Two electrons on a ring with two barriers

Two electrons (ħ = m = 1) move in the continuum on a ring of circumference 6, with −3 ≤ x ≤ 3, in the potential v(x) = 0.2χ[−1.25, −0.75] + χ[0.5, 1.5], where χ is 1 on its interval and 0 elsewhere. They have the softened Coulomb repulsion w(r) = 1/√(r² + 1) along the chord r = (6/π)|sin(πΔx/6)|. E is the lowest singlet without flux. What does a flux Φ of half a quantum do?

Bounds, including those on w and one-electron levels, are rounded outwards (lower ones down, upper ones up). Tabulated gaps come from the printed numbers.

The lowest one-electron levels are:
Φ | orbital | free wavenumber | energy to first order in v | certified at least
0 | 1 | 0 | 0 + 0.183 | 0.113
0 | 2, 3 | ±(1/3)π | 0.548 + 0.183 ± 0.131 | 0.599, 0.850
½ | 1, 2 | ±(1/6)π | 0.137 + 0.183 ± 0.152 | 0.166, 0.388
Dropping w gives E ≥ 2 × 0.113 = 0.226, and w ≥ w(6/π) ≥ 0.463 raises that to 0.689.

A preliminary trial state gives E ≤ 0.89. Bazley's inequality w ≥ P[P(w + c)⁻¹P]⁻¹P − c holds for any projection P and shift c > 0. If P keeps the orbital products with energy under the cutoff 0.89 + c, all others stay at or above 0.89, and a finite matrix gives the bound. For the orbitals (1,1) alone, ⟨w⟩ ≈ 0.685 would become 1/0.8635 − 0.5 ≈ 0.658 at c = 0.5. The cutoff 1.39 keeps (1,1), (1,2), (1,3) and (2,2), where 1/(w + 0.5) ≈ [[0.864, −0.013, −0.051, −0.089], [−0.013, 0.795, 0.008, 0.012], [−0.051, 0.008, 0.825, 0.042], [−0.089, 0.012, 0.042, 0.875]]. From unrounded entries and orbital energies, H becomes [[0.900, 0.017, 0.066, 0.116], [0.017, 1.471, −0.010, −0.016], [0.066, −0.010, 1.683, −0.052], [0.116, −0.016, −0.052, 1.856]], which gives 0.879. The final trial state's main configurations in the first eight orbitals have these uncertified weights.
orbitals | energy | in that matrix's lowest state | in the final trial state
(1,1) | 2 × 0.113 = 0.226 | 0.9759 | 0.9707
(2,2) | 2 × 0.599 = 1.198 | 0.0150 | 0.0156
(1,3) | 0.113 + 0.850 = 0.963 | 0.0080 | 0.0085
(3,3) | 2 × 0.850 = 1.700 | left out | 0.0039
(1,2) | 0.113 + 0.599 = 0.712 | 0.0011 | 0.0011
all others | – | under 0.0005 | 0.0002

Rayleigh–Ritz gives upper bounds, and gaps are relative to w's effect, 0.656.
c | cutoff | states | lower | upper | gap | time
0.5 | 1.39 | 4 | 0.8793 | 0.8884 | 1.4% | 20 ms
3 | 3.89 | 12 | 0.88186 | 0.88214 | 0.043% | 20 ms
10 | 10.89 | 34 | 0.881931 | 0.881943 | 0.0018% | 20 ms
So 0.881931 ≤ E ≤ 0.881943. Even without w, the enclosures of the orbital energies would leave a gap of 7.5×10⁻⁶. The trial state has ⟨w⟩ ≈ 0.628 and largest natural occupations 1.959, 0.032, 0.009, under 0.001.

The same method encloses the other states.
state | bound without w | main orbitals and weight | lower | upper | minus E
lowest triplet at Φ = 0 | 0.712 | (1,2), over 99% | 1.243521 | 1.243533 | [0.361578, 0.361602]
lowest singlet at Φ = ½ | 0.332 | (1,1), 94% | 1.0219900 | 1.0219978 | [0.1400470, 0.1400668]
lowest triplet at Φ = ½ | 0.554 | (1,2), over 99% | 1.087444 | 1.087459 | [0.205501, 0.205528]
The flux raises the ground state by between 0.1400470 and 0.1400668. The ground state is a singlet at both fluxes.

Other repulsions give:
w | ground state at Φ = 0 | at Φ = ½ | shift
0.1/√(r² + 1) | singlet [0.29437, 0.29439] | singlet [0.40452, 0.40454] | [0.11013, 0.11017]
0.25/√(r² + 1) | singlet [0.39559, 0.39561] | singlet [0.51147, 0.51148] | [0.11586, 0.11589]
0.5/√(r² + 1) | singlet [0.56130, 0.56132] | singlet [0.68623, 0.68625] | [0.12491, 0.12495]
1.5/√(r² + 1) | singlet [1.18942, 1.18944] | singlet [1.33955, 1.33957] | [0.15011, 0.15015]